Local energies of the spin-1 XXZ bond-alternating chain with a staggered field along z

Each cell n ∈ ℤ has spins aₙ and bₙ of length 1 (ħ = 1), and

H = Σₙ [aˣₙbˣₙ + aʸₙbʸₙ + 2 (aᶻₙbᶻₙ + bˣₙaˣₙ₊₁ + bʸₙaʸₙ₊₁) + 4 bᶻₙaᶻₙ₊₁ + 0.1 aᶻₙ − 0.1 bᶻₙ].

Bound the ground-state energy per cell, e, by Barta's inequality with Jastrow functions.

Bounds are rounded outwards (lower ones down, upper ones and ⟨H⟩ up). Gaps come from the printed bounds.

Turning every aₙ by π about z leaves no positive off-diagonal element. The ground state is then nonnegative, so for any ψ > 0, e is an average of the local energy Hψ/ψ per cell over configurations, and at least its minimum. For spins of length s and z component m, put ψ = φ Π √binomial(2s, s + m). A step from m to m ± 1 then contributes s ∓ m in place of a square root. A pattern lists the sites in the order a₁, b₁, a₂, … and repeats. In patterns, +, 0 and − are m = 1, 0 and −1.

For φ = 1 the local energy is 6 on ++, −2.9 on +0, −11.8 on +−, −3.1 on 0+, −12.2 on −+ and −7.65 on 0+−+, and a search of all patterns finds nothing lower than −12.2.

For φ = Πₙ u^((aᶻₙ)² + (bᶻₙ)²), lowering aᶻₙ and raising bᶻₙ multiplies φ by u^(−2aᶻₙ + 2bᶻₙ + 2); lowering bᶻₙ and raising aᶻₙ₊₁, by u^(−2bᶻₙ + 2aᶻₙ₊₁ + 2) (with the values before the move).

pattern | local energy | at u = 5/3
++ | 6 | 6.0000
+0 | −2.9 | −2.9000
+− | −5.8 − 6u⁻² | −7.9600
0+ | −3.1 | −3.1000
00 | −3u² | −8.3333
−+ | −6.2 − 6u⁻² | −8.3600

Each piece of the local energy depends on at most two consecutive spins, so a configuration is a path through overlapping words, and the lowest is a cycle. The table shows a few, including the lowest from a search of them all, the pattern −+, so e ≥ −8.36.

For φ = Πₙ u^(bᶻₙ) v^(aᶻₙbᶻₙ) w^(bᶻₙaᶻₙ₊₁), lowering aᶻₙ and raising bᶻₙ multiplies φ by u v^(aᶻₙ − bᶻₙ − 1) w^(−bᶻₙ₋₁ + aᶻₙ₊₁); lowering bᶻₙ and raising aᶻₙ₊₁, by u⁻¹ v^(−aᶻₙ + bᶻₙ₊₁) w^(bᶻₙ − aᶻₙ₊₁ − 1).

pattern | local energy | at u = 5/4, v = 2/3, w = 2/5
++ | 6 | 6.0000
+0 | 0.1 − uw − 2uv | −2.0667
+− | −5.8 − 2uvw² − 4uv²w | −6.9556
0+ | −0.1 − u⁻¹w − 2u⁻¹v | −1.4867
00 | −0.5(u⁻¹v⁻¹ + uv⁻¹) − u⁻¹w⁻¹ − uw⁻¹ | −6.6625
−+ | −6.2 − 2u⁻¹vw² − 4u⁻¹v²w | −6.9396
+−−+ | 2 − u⁻¹vw⁻² − uvw⁻² | −6.5417
0+−0 | −2.1 − 3u⁻¹w − 0.5(u⁻¹v²w⁻¹ + uv⁻²w⁻¹) | −7.0201

With words of four spins, the search finds no cycle below the pattern 0+−0, so e ≥ −7.0201.

A matrix-product state of bond dimension 32 gives e ≤ −6.8035. Each row below optimizes one factor for every product of z components of its type, but for the conserved total, whose factor affects only ⟨H⟩ and is tuned for that. Distances count places in the order above. The factors printed above were simplified, so a row of the same type can do better. A gap is the distance to −6.8035 as a fraction of |e| ≈ 6.8035.

products | factors | e ≥ | gap | some lowest patterns | ⟨H⟩ in ψ | time without ⟨H⟩
one site | 3 | −8.211 | 21% | +−, 00, −+ | −2.386 | 0.01 s
pairs, distance ≤ 1 | 5 | −6.952 | 2.2% | +−, 00, −+ | −5.735 | 0.02 s
pairs, distance ≤ 2 | 7 | −6.952 | 2.2% | +−, 00, −+ | −4.869 | 0.02 s
pairs, distance ≤ 3 | 9 | −6.916 | 1.7% | +−, −+, +−−+ | −5.752 | 0.1 s
degree ≤ 4, distance ≤ 1 | 11 | −6.854 | 0.74% | +−, 00, −+ | −6.037 | 0.04 s
degree ≤ 4, distance ≤ 2 | 27 | −6.847 | 0.64% | +−, 00, −+ | −5.883 | 0.3 s

So local energies and that state give −6.847 ≤ e ≤ −6.8035. The lower bound comes from the optimized factors of the row “degree ≤ 4, distance ≤ 2”, by a separate certificate that is not printed. For comparison, locally translation-invariant density matrices on six spins give e ≥ −6.8056 (1 s), a gap of 0.0021, which is 21 times narrower than the 0.0435 of local energies. Altogether, with those density matrices, −6.8056 ≤ e ≤ −6.8035.